Which solvable potential comes closest to the Tietz potential?

In the continuum in three dimensions, H = −½∇² + V(r) in atomic units, with V(r) = −20/(r(1 + r)²). With n radial nodes, bound the levels (n = 0, ℓ = 1), (n = 1, ℓ = 0), (n = 0, ℓ = 2) and (n = 2, ℓ = 0) by pointwise comparison with solvable potentials. Errors, in brackets, are relative to the binding energy.

Bounds are rounded outwards (lower ones down, upper ones up). Errors and the gap come from the printed numbers.

Let U be V plus the centrifugal term. If U − W ≥ c everywhere, min–max puts each level above c plus W's level, and U − W ≤ c puts it below. Each c is proved in interval arithmetic, for rounded parameters. Only some of the forms tried are listed. On each side the last is the best, leaving aside any that barely improves on a simpler one. Errors are measured from the middle of the node count's interval.

For n = 0, ℓ = 1, U = −20/(r(1 + r)²) + 1/r², and a validated node count gives −21.183 < E < −21.182.
- The Eckart form, W = ½[s(s − 1)α²/sinh²(αr) − bα coth(αr)], has the level ½[−b²/(2n + 2s)² − α²(n + s)²] if b > 2α(n + s)². With α = 1.9, s = 1.97 and b = 37.9: W = 3.4491745/sinh²(1.9r) − 36.005 coth(1.9r) and U − W ≥ 31.957, tightest at r ≈ 0.38. Adding ½[−(37.9/3.94)² − 3.743²] ≈ −53.270 gives E ≥ −21.32 (0.65%).
- The Coulomb form, W = ½[s(s − 1)/r² − b/r], has the level ½[−b²/(2n + 2s)²]. With s = 2 and b = 36.6: W = 1/r² − 18.3/r and U − W ≤ 22.11, tightest at r ≈ 0.22. Adding ½[−(36.6/4)²] ≈ −41.86 gives E ≤ −19.7 (7.0%).
- Eckart, with α = 1.6, s = 2 and b = 38.5: W = 2.56/sinh²(1.6r) − 30.8 coth(1.6r) and U − W ≤ 30.927, tightest at r ≈ 0.18. Adding ½[−(38.5/4)² − 3.2²] ≈ −51.440 gives E ≤ −20.51 (3.2%).
- From above, the search found no gain from moving s away from 2 in the Coulomb form.
The gap is 3.8%. This is how far the two best curves lie from U:
r | 0.082 | 0.15 | 0.26 | 0.41 | 0.61
probability inside r | 2% | 15% | 51% | 85% | 98%
Eckart, below | 0.44 | 0.07 | 0.06 | 0.01 | 0.28
Eckart, above | 2.31 | 0.11 | 0.29 | 1.18 | 1.87

For n = 1, ℓ = 0, U = −20/(r(1 + r)²), and a validated node count gives −22.690 < E < −22.689.
- Eckart, with α = 2.2, s = 1 and b = 40: W = −44 coth(2.2r) and U − W ≥ 36.627, tightest at r ≈ 0.31. Adding ½[−(40/4)² − 4.4²] ≈ −59.680 gives E ≥ −23.06 (1.6%).
- Coulomb, with s = 1 and b = 36.6: W = −18.3/r and U − W ≤ 22.11, tightest at r ≈ 0.22. Adding ½[−(36.6/4)²] ≈ −41.86 gives E ≤ −19.7 (13%).
- Eckart, with α = 1.5, s = 1 and b = 38.1: W = −28.575 coth(1.5r) and U − W ≤ 28.65, tightest at r ≈ 0.21 and ∞. Adding ½[−(38.1/4)² − 3²] ≈ −49.86 gives E ≤ −21.2 (6.6%).

For n = 0, ℓ = 2, U = −20/(r(1 + r)²) + 3/r², and a validated node count gives −1.6199 < E < −1.6198.
- Eckart, with α = 1.4, s = 2.81 and b = 30.2: W = 4.984378/sinh²(1.4r) − 21.14 coth(1.4r) and U − W ≥ 20.4886, tightest at r ≈ 0.31 and 0.85. Adding ½[−(30.2/5.62)² − 3.934²] ≈ −22.1763 gives E ≥ −1.688 (4.2%).
- Coulomb, with s = 3 and b = 24.6: W = 3/r² − 12.3/r and U − W ≤ 7.696, tightest at r ≈ 0.73. Adding ½[−(24.6/6)²] ≈ −8.405 gives E ≤ −0.70 (57%).
- Eckart, with α = 1.3, s = 3 and b = 33.3: W = 5.07/sinh²(1.3r) − 21.645 coth(1.3r) and U − W ≤ 21.662, tightest at r ≈ 0.55 and 7.0. Adding ½[−(33.3/6)² − 3.9²] ≈ −23.006 gives E ≤ −1.34 (17%).

For n = 2, ℓ = 0, U = −20/(r(1 + r)²), and a validated node count gives −3.577 < E < −3.576.
- Eckart, with α = 1.6, s = 0.99 and b = 39.1: W = −0.012672/sinh²(1.6r) − 31.28 coth(1.6r) and U − W ≥ 28.809, tightest at r ≈ 0.023 and 0.80. Adding ½[−(39.1/5.98)² − 4.784²] ≈ −32.8191 gives E ≥ −4.02 (12%).
- Eckart, with α = 1.2, s = 1 and b = 34.2: W = −20.52 coth(1.2r) and U − W ≤ 20.52, tightest at r ≈ 0.43 and ∞. Adding ½[−(34.2/6)² − 3.6²] ≈ −22.725 gives E ≤ −2.20 (38%).

By these comparisons, the step from (n = 1, ℓ = 0) up to (n = 0, ℓ = 1) is between −0.2 and 2.6, which leaves their order open.